Ranking 4 shapes of H₆⁵⁺

Shape I: Sites 1–6 are fixed at (0,1,1), (1,0,2), (1,2,0), (2,1,1), (2,3,1) and (3,2,2), in units of 1.8/√3.
Shape II: Sites 1–6 are fixed at (0,2,1), (1,1,0), (1,1,2), (2,0,1), (2,2,1) and (3,3,2), in units of 1.8/√3.
Shape III: Sites 1–6 are fixed at (0,1,0), (1,0,1), (2,1,0), (2,1,2), (3,2,1) and (4,1,0), in units of 1.8/√3.
Shape IV: Sites 1–6 are fixed at (0,2,1), (1,1,0), (2,0,1), (2,2,1), (3,3,0) and (3,3,2), in units of 1.8/√3.
Each site holds a proton. An electron in ℝ³ has H = −½Δ − Σ Zᵢ/rᵢ in atomic units, Zᵢ being the 6 charges and rᵢ its distances to them. How do I, II, III and IV rank by the ground energy E, and by E + U with the nuclear repulsion U?

Bounds are rounded outwards (lower ones down, upper ones up). Differences and the percentage come from the printed bounds.

First, each one's point group, its repulsion, and the upper bound from an atomic orbital exp(−Zᵢrᵢ) on the best site:
I (Cs): U = 7/1.8 + 2/√4.32 + 4/√8.64 + 2/√11.88 is in [6.7922, 6.7923]. Site 4 feels the potential 3/1.8 + 2/2.08 ≈ 2.63, and gives E ≤ −2.95.
II (Cs): U = 7/1.8 + 3/√4.32 + 2/√8.64 + 2/√11.88 + 1/3.6 is in [6.8707, 6.8708]. Site 5 feels the potential 3/1.8 + 2/2.08 ≈ 2.63, and gives E ≤ −2.95.
III (C₂): U = 6/1.8 + 3/√4.32 + 3/√8.64 + 2/√11.88 + 1/√17.28 is in [6.6181, 6.6182]. Site 3 feels the potential 2/1.8 + 3/2.08 ≈ 2.55, and gives E ≤ −2.89.
IV (Cs): U = 5/1.8 + 3/√4.32 + 2/√8.64 + 4/√11.88 + 1/3.6 is in [6.3398, 6.3399]. Site 4 is as in I.

By Lieb's monotonicity theorem, E can't fall if none of the 15 distances shrinks. No matching of equal nuclei does that for any two of I, II, III and IV.

Write E = −k²/2. Relative to −½Δ + k²/2, each k/rᵢ has the eigenvalue 1/n on the nth shell of Sturmians (hydrogen orbitals with exponent k) about its site. Raising these to 1/(N+1) past shell N can only strengthen the attraction, and dropping them only weaken it, so finite matrices enclose E (Birman–Schwinger). The table has these enclosures, and how many of the 6 pairs they order.
N | I | II | III | IV | by E | by E+U | time
2 | [−3.89, −2.13] | [−3.94, −2.24] | [−3.88, −2.09] | [−3.85, −1.99] | 0 | 0 | 0.1 s
4 | [−3.32, −3.13] | [−3.42, −3.20] | [−3.28, −3.05] | [−3.20, −2.96] | 0 | 2 | 0.1 s
6 | [−3.286, −3.255] | [−3.381, −3.349] | [−3.239, −3.204] | [−3.158, −3.123] | 6 | 5 | 0.3 s
8 | [−3.280, −3.265] | [−3.375, −3.361] | [−3.232, −3.216] | [−3.151, −3.135] | 6 | 6 | 1.1 s
10 | [−3.2767, −3.2695] | [−3.3726, −3.3656] | [−3.2287, −3.2210] | [−3.1480, −3.1399] | 6 | 6 | 5.1 s

With the best bounds above, the differences in E are I − II in [0.088, 0.104], III − I in [0.040, 0.056] and IV − III in [0.073, 0.089]. So II < I < III < IV. The widest enclosure is 3.7% of the least difference between II and IV, 0.2176. The single orbitals wrongly put IV below III. The differences in E + U are III − IV in [0.189, 0.206], II − III in [0.100, 0.116] and I − II in [0.010, 0.025]. So IV < III < II < I. II beats I although its nuclei repel more.